BH₂⁶⁺ as a scalene triangle: a lower bound from the local energy of a combination of Slater functions

An electron moves around these fixed nuclei, with positions (x, y, z) in bohr:
  1: charge 5 at (−0.02, 0, 0)
  2: charge 1 at (0.89, −0.46, 0)
  3: charge 1 at (1.24, 0.16, 0)
E is the ground-state energy. In atomic units, without the constant repulsion between the nuclei, H = −∇²/2 + V, where V is the sum over the nuclei of −(charge)/(distance from the nucleus). Write Δ for ∇².
A variational calculation with many Gaussians gives E ≈ −14.277 (computed). The task is to prove a lower bound without a basis set.

Terms that are alike share a coefficient, and are written as sums:
  Σ is over all the nuclei
  Σ_A is over nucleus 1
  Σ_B is over nucleus 2
  Σ_C is over nucleus 3
  Σ_K is over the pair (2, 3), 0.71 apart
  Σ_L is over the pair (1, 2), 1.0 apart
  Σ_M is over the pair (1, 3), 1.3 apart
Inside a sum, a is the electron's distance from the first nucleus and b from the second. So |∇a| = 1 and Δa = 2/a, and c = ∇a·∇b is the cosine of the angle between the directions to the two nuclei. Also r² = x² + y² + z².

For a positive function P, which may have cusps but no kink across a surface, the local energy of φ = P is
  W = Hφ/φ = V − ΔP/(2P).
For any state ψ, integration by parts gives ⟨ψ|H − W|ψ⟩ = ∫|∇ψ − ψ∇φ/φ|²/2 ≥ 0, so E ≥ inf W (Barta's inequality). If P is a linear combination of fixed functions, W ≥ a given bound is one linear constraint on the coefficients for each point, so the best bound comes from linear programs, and needs no integrals. Only a few constraints are active. Adding a multiple of f to P changes W at the rate ((V − W)f − Δf/2)/P. The sum of these rates, weighted by the active constraints' Lagrange multipliers, is the rate at which the best bound starts to change, so it gives the coefficient's sign. The exception is an f that outgrows P far away, as a negative coefficient would then make P negative. Limits are for ε → 0⁺. Where W diverges, the constraint is that its leading coefficient is not negative, and the rates are those of that coefficient. The rates use the printed coefficients. Multipliers and optimized values are only computed. The multipliers add up to 1, apart from those where W diverges, and negligible ones are left out. “Proved” means that P > 0 and W ≥ the bound were verified for all configurations by interval arithmetic on boxes, with 1/r as a coordinate far away, and with each pole bounded through its coefficient. Proved bounds are rounded down, and the gaps and their percentages come from the bounds and E as printed.

Far away, W tends to −k²/2 if P falls off as exp(−kr), so the bound can only approach E if k ≤ √(−2E) ≈ 5.34. Start with equal orbitals on all the nuclei, P = Σ(exp(−5.1a)). At a nucleus, W has a pole with coefficient 5.1/P minus the charge. For one nucleus of each kind:
  nucleus 1: P ≈ 1.007, coefficient 0.065
  nucleus 2: P ≈ 1.032, coefficient 3.942
  nucleus 3: P ≈ 1.028, coefficient 3.961
No pole is negative, and E ≥ −16.9 is proved, which leaves a gap of 2.6 to the computed E. W is lowest at (0.41, −0.06, 0), 0.43 from nucleus 1, which is constraint (1).

Each new term comes from a scan of simple ones, with exponents and constants sized from the variational calculation. Every candidate in turn is added, with all the coefficients roughly optimized, and is set aside if that fails or makes them very large. One of the rest is picked by how close its bound comes to the computed E, with a penalty for a long formula. The other candidates shown are sampled afterwards, favouring those that gain, but leaving out any that beat it or nearly tie. Pairs of the candidates shown are tried too, though some may be skipped. A pair is kept only if it looks clearly better than those tried that include the term picked and have no tiny coefficient. The search also tries dropping a term that it added earlier. These tries are reported only when they are adopted.

Round 1. About 130 candidates are tried for a term βf, including these:
  f = Σ_K(exp(−1.02a − 4.08b)), Δf = Σ_K((−2.04/a − 8.16/b + 1.0404(17 + 8c)) exp(−1.02a − 4.08b)).
  f = Σ_L(b exp(−5.1a)), Δf = Σ_L((2/b − 10.2b/a + 26.01b − 10.2c) exp(−5.1a)). It outgrows P far away, so β ≥ 0.
  f = Σ_M(exp(−5.1a)/(1 + b)), Δf = Σ_M((−10.2/(a(1 + b)) + 26.01/(1 + b) − 2/(b(1 + b)²) + 10.2c/(1 + b)² + 2/(1 + b)³) exp(−5.1a)).
  f = y² exp(−5.1√(0.05 + r²))/(0.05 + r²), Δf = (2/(0.05 + r²) − 35.7y²/((0.05 + r²)√(0.05 + r²)) − 14y²/(0.05 + r²)² + 26.01r²y²/(0.05 + r²)² + 25.5r²y²/((0.05 + r²)²√(0.05 + r²)) + 8r²y²/(0.05 + r²)³) exp(−5.1√(0.05 + r²)).
  f = Σ_L(ab exp(−5a − 5b)), Δf = Σ_L((2a/b + 2b/a − 10a(2 + c) − 10b(2 + c) + 2c + 50ab(1 + c)) exp(−5a − 5b)).
  f = Σ_K(exp(−2.55a − 5.1b)), Δf = Σ_K((−5.1/a − 10.2/b + 6.5025(5 + 4c)) exp(−2.55a − 5.1b)).
  f = Σ_C(a exp(−10a)), Δf = Σ_C((2/a − 40 + 100a) exp(−10a)).
With all the coefficients optimized again:
  f | rate at (1) | best β | bound
  Σ_K(exp(−1.02a − 4.08b)) | −0.22 | −0.56 | −16.80
  Σ_L(b exp(−5.1a)) | −3.4 | no gain (meaning under about 1% of what is left to gain)
  Σ_M(exp(−5.1a)/(1 + b)) | 1.5 | 6.4 | −15.49
  y² exp(−5.1√(0.05 + r²))/(0.05 + r²) | −2.3 | −0.060 | −16.79
  Σ_L(ab exp(−5a − 5b)) | 0.14 | 10 | −16.07
  Σ_K(exp(−2.55a − 5.1b)) | −0.17 | −1.5 | −16.65
  Σ_C(a exp(−10a)) | −0.025 | −7.7 | −16.74
Keep Σ_M(exp(−5.1a)/(1 + b)), so that P = Σ(exp(−5.1a)) + β Σ_M(exp(−5.1a)/(1 + b)).
With β = 6, E ≥ −15.5 is proved, which leaves a gap of 1.2.
At the optimum, the active constraints are:
  (1) (0.16, −0.59, 0), 0.62 from nucleus 1: multiplier 0.993
  (2) (−0.25, −0.06, 0), 0.24 from nucleus 1: multiplier 0.007

Round 2. About 130 candidates are tried for a term γf, including these:
  f = Σ_K((a − b) exp(−5.1a)), Δf = Σ_K((2/a − 10.2(a − b)/a − 2/b + 10.2(c − 1) + 26.01(a − b)) exp(−5.1a)).
  f = Σ_L(exp(−2.55a − 2.55b)), Δf = Σ_L((−5.1/a − 5.1/b + 13.005(1 + c)) exp(−2.55a − 2.55b)).
  f = Σ_M((b² − a²) exp(−10b)), Δf = Σ_M((20a²/b − 60b − 100a² + 40ac + 100b²) exp(−10b)).
  f = Σ_A(a exp(−5.1a)), Δf = Σ_A((2/a − 20.4 + 26.01a) exp(−5.1a)). It outgrows P far away, so γ ≥ 0.
With all the coefficients optimized again:
  f | rates at (1), (2) | weighted sum | best γ | bound
  Σ_K((a − b) exp(−5.1a)) | 0.047, 0.011 | 0.047 | 0.63 | −15.47
  Σ_L(exp(−2.55a − 2.55b)) | 1.2, −0.15 | 1.2 | 0.38 | −14.95
  Σ_M((b² − a²) exp(−10b)) | −0.00030, −0.000024 | −0.00030 | no gain
  Σ_A(a exp(−5.1a)) | 0.92, 0.36 | 0.92 | 0.18 | −15.34
Keep Σ_L(exp(−2.55a − 2.55b)), so that P = Σ(exp(−5.1a)) + β Σ_M(exp(−5.1a)/(1 + b)) + γ Σ_L(exp(−2.55a − 2.55b)).
With γ = 0.4 and β = 1, E ≥ −14.96 is proved, which leaves a gap of 0.68.
At the optimum, the active constraints are:
  (1) (−0.14, −0.07, 0), 0.14 from nucleus 1: multiplier 0.54
  (2) (0.48, 0.29, 0.34), 0.67 from nucleus 1: multiplier 0.46

Round 3. About 130 candidates are tried for a term δf, including these:
  f = Σ_K((a + b) exp(−2.55a − 2.55b)), Δf = Σ_K((2/a − 5.1(a + b)/a + 2/b − 5.1(a + b)/b − 10.2(1 + c) + 13.005(1 + c)(a + b)) exp(−2.55a − 2.55b)). It outgrows P far away, so δ ≥ 0.
  f = Σ_K((a − b)² exp(−2.55a − 2.55b)), Δf = Σ_K((4(a − b)/a − 5.1(a − b)²/a − 4(a − b)/b − 5.1(a − b)²/b + 4(1 − c) + 13.005(1 + c)(a − b)²) exp(−2.55a − 2.55b)).
  f = Σ_L(exp(−1.02a − 4.08b)), Δf = Σ_L((−2.04/a − 8.16/b + 1.0404(17 + 8c)) exp(−1.02a − 4.08b)).
  f = Σ_K((a² − b²) exp(−10a)), Δf = Σ_K((−60a + 20b²/a + 100a² − 100b² + 40bc) exp(−10a)).
  f = Σ_B(a² exp(−10a)), Δf = Σ_B((6 − 60a + 100a²) exp(−10a)).
  f = Σ_M(ab exp(−2.55a − 2.55b)), Δf = Σ_M((2a/b + 2b/a − 5.1a(2 + c) − 5.1b(2 + c) + 2c + 13.005ab(1 + c)) exp(−2.55a − 2.55b)). It outgrows P far away, so δ ≥ 0.
  f = Σ_C(exp(−5.1a)/(1 + a)), Δf = Σ_C((−10.2/(a(1 + a)) + 26.01/(1 + a) − 2/(a(1 + a)²) + 10.2/(1 + a)² + 2/(1 + a)³) exp(−5.1a)).
With all the coefficients optimized again:
  f | rates at (1), (2) | weighted sum | best δ | bound
  Σ_K((a + b) exp(−2.55a − 2.55b)) | −0.16, 0.90 | 0.33 | 0.11 | −14.94
  Σ_K((a − b)² exp(−2.55a − 2.55b)) | −0.0068, −0.088 | −0.044 | −10 | −14.71
  Σ_L(exp(−1.02a − 4.08b)) | −0.31, 0.22 | −0.066 | −0.47 | −14.94
  Σ_K((a² − b²) exp(−10a)) | 0.0010, 0.0030 | 0.0019 | no gain
  Σ_B(a² exp(−10a)) | −0.0013, −0.017 | −0.0085 | −19 | −14.85
  Σ_M(ab exp(−2.55a − 2.55b)) | −0.18, 1.4 | 0.55 | 0.13 | −14.92
  Σ_C(exp(−5.1a)/(1 + a)) | −0.016, −0.38 | −0.18 | −0.80 | −14.87
Keep Σ_K((a − b)² exp(−2.55a − 2.55b)), so that P = Σ(exp(−5.1a)) + β Σ_M(exp(−5.1a)/(1 + b)) + γ Σ_L(exp(−2.55a − 2.55b)) + δ Σ_K((a − b)² exp(−2.55a − 2.55b)).
With δ = −10.4, γ = 0.35 and β = 0.5, E ≥ −14.72 is proved, which leaves a gap of 0.44.

Round 4. So far k = 5.1. Try other values in P = Σ(exp(−ka)) + β Σ_M(exp(−ka)/(1 + b)) + γ Σ_L(exp(−0.5ka − 0.5kb)) + δ Σ_K((a − b)² exp(−0.5ka − 0.5kb)), optimizing the coefficients for each:
  k = 3.8: no bound
  k = 4.2: −161.55
  k = 4.6: −42.56
  k = 5: −15.59
  k = 5.1: −14.71
  k = 5.3: −15.28
So k stays at 5.1.

Round 5. About 130 candidates are tried for a term ηf, including these:
  f = Σ_A(exp(−5.1a)), Δf = Σ_A((26.01 − 10.2/a) exp(−5.1a)).
  f = Σ_C(a exp(−15a)), Δf = Σ_C((2/a − 60 + 225a) exp(−15a)).
  f = Σ_M(exp(−5.1a − 2.55b)), Δf = Σ_M((−10.2/a − 5.1/b + 6.5025(5 + 4c)) exp(−5.1a − 2.55b)).
  f = Σ_K(exp(−4.08a − 1.02b)), Δf = Σ_K((−8.16/a − 2.04/b + 1.0404(17 + 8c)) exp(−4.08a − 1.02b)).
With all the coefficients optimized again:
  f | best η | bound
  Σ_A(exp(−5.1a)) | 93 | −14.52
  Σ_C(a exp(−15a)) | no gain
  Σ_M(exp(−5.1a − 2.55b)) | −0.32 | −14.70
  Σ_K(exp(−4.08a − 1.02b)) | −0.53 | −14.67
Keep Σ_A(exp(−5.1a)), so that P = Σ(exp(−5.1a)) + β Σ_M(exp(−5.1a)/(1 + b)) + γ Σ_L(exp(−2.55a − 2.55b)) + δ Σ_K((a − b)² exp(−2.55a − 2.55b)) + η Σ_A(exp(−5.1a)).
With η = 90, δ = −4, γ = 41 and β = 16, E ≥ −14.52 is proved, which leaves a gap of 0.24.
At the optimum, the active constraint is:
  (1) (−0.12, −0.13, 0), 0.16 from nucleus 1: multiplier 1

Round 6. The term Σ_K((a − b)² exp(−2.55a − 2.55b)) now adds little, as the others alone can reach −14.515.
Drop it, so that P = Σ(exp(−5.1a)) + β Σ_M(exp(−5.1a)/(1 + b)) + γ Σ_L(exp(−2.55a − 2.55b)) + η Σ_A(exp(−5.1a)).
With η = 100, γ = 46 and β = 17, E ≥ −14.52 is proved, which leaves a gap of 0.24.
At the optimum, the active constraint is:
  (1) (−0.12, −0.13, 0), 0.16 from nucleus 1: multiplier 1

Round 7. About 120 candidates are tried for a term δf, including these:
  f = Σ_B(exp(−5.1a)), Δf = Σ_B((26.01 − 10.2/a) exp(−5.1a)).
  f = Σ_L(exp(−2.55a − 5.1b)), Δf = Σ_L((−5.1/a − 10.2/b + 6.5025(5 + 4c)) exp(−2.55a − 5.1b)).
  f = Σ_K(exp(−5a − 5b)), Δf = Σ_K((−10/a − 10/b + 50 + 50c) exp(−5a − 5b)).
  f = Σ_L((b² − a²) exp(−10b)), Δf = Σ_L((20a²/b − 60b − 100a² + 40ac + 100b²) exp(−10b)).
Two more from the sample are left out, because their weighted sums of rates are unreliable.
With all the coefficients optimized again:
  f | rate at (1) | best δ | bound
  Σ_B(exp(−5.1a)) | −0.0023 | −2.1 | −14.511
  Σ_L(exp(−2.55a − 5.1b)) | −0.0011 | −12 | −14.468
  Σ_K(exp(−5a − 5b)) | −0.0000054 | no gain
  Σ_L((b² − a²) exp(−10b)) | −0.000022 | no gain
Keep Σ_L(exp(−2.55a − 5.1b)), so that P = Σ(exp(−5.1a)) + β Σ_M(exp(−5.1a)/(1 + b)) + γ Σ_L(exp(−2.55a − 2.55b)) + η Σ_A(exp(−5.1a)) + δ Σ_L(exp(−2.55a − 5.1b)).
With δ = −10, η = 13, γ = 6.3 and β = 3, E ≥ −14.474 is proved, which leaves a gap of 0.20.

Round 8. About 120 candidates are tried for a term ζf, including these:
  f = Σ_K(exp(−2.55a − 2.55b)), Δf = Σ_K((−5.1/a − 5.1/b + 13.005(1 + c)) exp(−2.55a − 2.55b)).
  f = y exp(−5.1√(0.2 + r²))/(0.2 + r²), Δf = (−25.5y/((0.2 + r²)√(0.2 + r²)) − 10y/(0.2 + r²)² + 26.01r²y/(0.2 + r²)² + 25.5r²y/((0.2 + r²)²√(0.2 + r²)) + 8r²y/(0.2 + r²)³) exp(−5.1√(0.2 + r²)).
  f = y exp(−5.1√(0.05 + r²))/(0.05 + r²), Δf = (−25.5y/((0.05 + r²)√(0.05 + r²)) − 10y/(0.05 + r²)² + 26.01r²y/(0.05 + r²)² + 25.5r²y/((0.05 + r²)²√(0.05 + r²)) + 8r²y/(0.05 + r²)³) exp(−5.1√(0.05 + r²)).
  f = Σ_M(a² exp(−5.1b)), Δf = Σ_M((6 − 10.2a²/b + 26.01a² − 20.4ac) exp(−5.1b)). It outgrows P far away, so ζ ≥ 0.
  f = Σ_B(a exp(−5.1a)), Δf = Σ_B((2/a − 20.4 + 26.01a) exp(−5.1a)). It outgrows P far away, so ζ ≥ 0.
  f = Σ_M((a + b) exp(−2.55a − 2.55b)), Δf = Σ_M((2/a − 5.1(a + b)/a + 2/b − 5.1(a + b)/b − 10.2(1 + c) + 13.005(1 + c)(a + b)) exp(−2.55a − 2.55b)). It outgrows P far away, so ζ ≥ 0.
  f = Σ_A(a exp(−5.1a)). It outgrows P far away, so ζ ≥ 0.
With all the coefficients optimized again:
  f | best ζ | bound
  Σ_K(exp(−2.55a − 2.55b)) | −0.79 | −14.464
  y exp(−5.1√(0.2 + r²))/(0.2 + r²) | 0.097 | −14.465
  y exp(−5.1√(0.05 + r²))/(0.05 + r²) | −0.014 | −14.461
  Σ_M(a² exp(−5.1b)) | no gain
  Σ_B(a exp(−5.1a)) | no gain
  Σ_M((a + b) exp(−2.55a − 2.55b)) | 1.6 | −14.442
  Σ_A(a exp(−5.1a)) | 0.83 | −14.436
Keep Σ_A(a exp(−5.1a)), so that P = Σ(exp(−5.1a)) + β Σ_M(exp(−5.1a)/(1 + b)) + γ Σ_L(exp(−2.55a − 2.55b)) + η Σ_A(exp(−5.1a)) + δ Σ_L(exp(−2.55a − 5.1b)) + ζ Σ_A(a exp(−5.1a)).
With ζ = 0.8, δ = −12, η = 23, γ = 8.6 and β = 4, E ≥ −14.44 is proved, which leaves a gap of 0.16.

In all, P = Σ(exp(−5.1a)) + 4 Σ_M(exp(−5.1a)/(1 + b)) + 8.6 Σ_L(exp(−2.55a − 2.55b)) + 23 Σ_A(exp(−5.1a)) − 12 Σ_L(exp(−2.55a − 5.1b)) + 0.8 Σ_A(a exp(−5.1a))
gives E ≥ −14.44. The gap is 1.1% of the binding energy, −E.